Ising model on the ruby lattice, with J₁, J₂ and J₅

The infinite ruby lattice has sites (−1,−1), (2,−1), (1,1), (3,1), (−1,2), (1,3), repeated with periods (5,0) and (0,5), with metric R² = x² + xy + y². Each site has a spin σ = ±1, and H = Σ J σᵢσⱼ, counting each pair once, with couplings labelled by symmetry class.

class | R² | example | pairs per site
1 | 3 | (2,−1) to (1,1) | 1
2 | 4 | (1,1) to (3,1) | 1
5 | 12 | (−1,−1) to (1,1) | 1/2

Bound the ground-state energy per site, E₀, for (J₁, J₂, J₅) = (4, 1, −3), (2, 1, −1) and (−5, 1, 4).

With spatial averages C = ⟨σᵢσⱼ⟩, the energy per site is E = J₁C₁ + J₂C₂ + (1/2)J₅C₅. An inequality that holds in every state of a small cluster can be averaged over all the cluster's symmetry images. That makes it a linear constraint on these moments in any configuration, periodic or not. Below, a, b, c, … are the values on a cluster's sites, in order, and brackets give the classes of their pairs. Each step adds a constraint that the last optimum violates, and minimizes E again. The steps were picked from a wider search, with the final certificate known.

For (4, 1, −3), E = 4C₁ + C₂ − (3/2)C₅. Term by term, E ≥ −13/2 at the moments (C₁, C₂, C₅) = (−1, −1, 1).
On the equilateral triangle a (1,1), b (3,1), c (1,3) [all pairs in class 2], ⟨(a+b+c)²⟩ = 3 + 6C₂ ≥ 1, as the sum is odd, so L₁ = 1 + 3C₂ ≥ 0. It was −2 at the last optimum; now linear programming gives E ≥ −35/6 at (−1, −1/3, 1).
On the 4-site cluster a (2,−1), b (−2,1), c (−1,2), d (1,1) [bc, cd, da in class 1; ab in 5], one of a = b, b ≠ c, c ≠ d, d ≠ a must fail. Their failure rates obey (1 − C₅)/2 + 3(1 + C₁)/2 ≥ 1, or L₂ = 2 + 3C₁ − C₅ ≥ 0. It was −2; now E ≥ −19/6 at (−1/3, −1/3, 1).
The certificate is E + 19/6 = (1/3)L₁ + (4/3)L₂ + (1/6)(1 − C₅), in which no term is negative. From above, a search of periodic cells suggests σ = +1 only where x ≡ 2, 3 mod 5 (6-site cell). Per cell 4 of 6, 4 of 6 and 0 of 3 pairs are antiparallel, which matches the optimum, so E₀ = −19/6.
Relative to the ordering energy (a uniformly random configuration’s energy minus this one’s), 19/6, the gap went 105%, 84%, 0, and dropping one constraint reopens it to 21% (L₁) or 84% (L₂). As C₁ = −1/3 + (1/3)L₂ − (1/3)(1 − C₅), any configuration within ε of E₀ has −1/3 − 2ε ≤ C₁ ≤ −1/3 + (1/4)ε.

For (2, 1, −1), E = 2C₁ + C₂ − (1/2)C₅. With L₁ and L₂, E ≥ −11/6 at (−1, −1/3, −1).
The certificate is E + 11/6 = (1/3)L₁ + (1/2)L₂ + (1/2)(1 + C₁). Take σ = −1 only where y ≡ 1, 4, 7, 8 mod 10 (12-site cell). Per cell 12 of 12, 8 of 12 and 6 of 6 pairs are antiparallel, which matches the optimum, so E₀ = −11/6.
Relative to the ordering energy, 11/6, dropping one constraint reopens the gap to 36% (L₁) or 55% (L₂). For general couplings the multipliers are J₂/3 on L₁, −J₅/2 on L₂ and (2J₁ + 3J₅)/2 on (1 + C₁). Varying J₅ alone, the proof holds for −4/3 ≤ J₅ ≤ 0. Below −4/3 the structure is beaten by σ = +1 only where x ≡ 2, 3 mod 5 (6-site cell), with moments (−1/3, −1/3, 1).

For (−5, 1, 4), E = −5C₁ + C₂ + 2C₅. With L₁ and L₂, E ≥ −22/3 at (1, −1/3, −1).
On a (2,−1), b (1,1), c (−1,2), d (−2,1) [ab, bc, cd in 1; da in 5], one of a = b, b = c, c = d, d ≠ a must fail. Their failure rates obey 3(1 − C₁)/2 + (1 + C₅)/2 ≥ 1, or L₃ = 2 − 3C₁ + C₅ ≥ 0. It was −2; now E ≥ −4 at (1/3, −1/3, −1).
The certificate is E + 4 = (1/3)L₁ + (5/3)L₃ + (1/3)(1 + C₅). Take σ = −1 only where x + y ≡ 3, 4 mod 5 (6-site cell). Per cell 2 of 6, 4 of 6 and 3 of 3 pairs are antiparallel, which matches the optimum, so E₀ = −4.
Relative to the ordering energy, 4, the gap went 83%, 0, and dropping one constraint reopens it to 17% (L₁) or 83% (L₃). For general couplings the multipliers are J₂/3 on L₁, −J₁/3 on L₃ and (2J₁ + 3J₅)/6 on (1 + C₅). Varying J₂ alone, the proof holds for J₂ ≥ 0. Below 0 the structure is beaten by σ = −1 only where y ≡ 1, 2, 3, 4 mod 10 (12-site cell), with moments (1/3, 1, −1).

The searches whose results were kept took 0.3 s.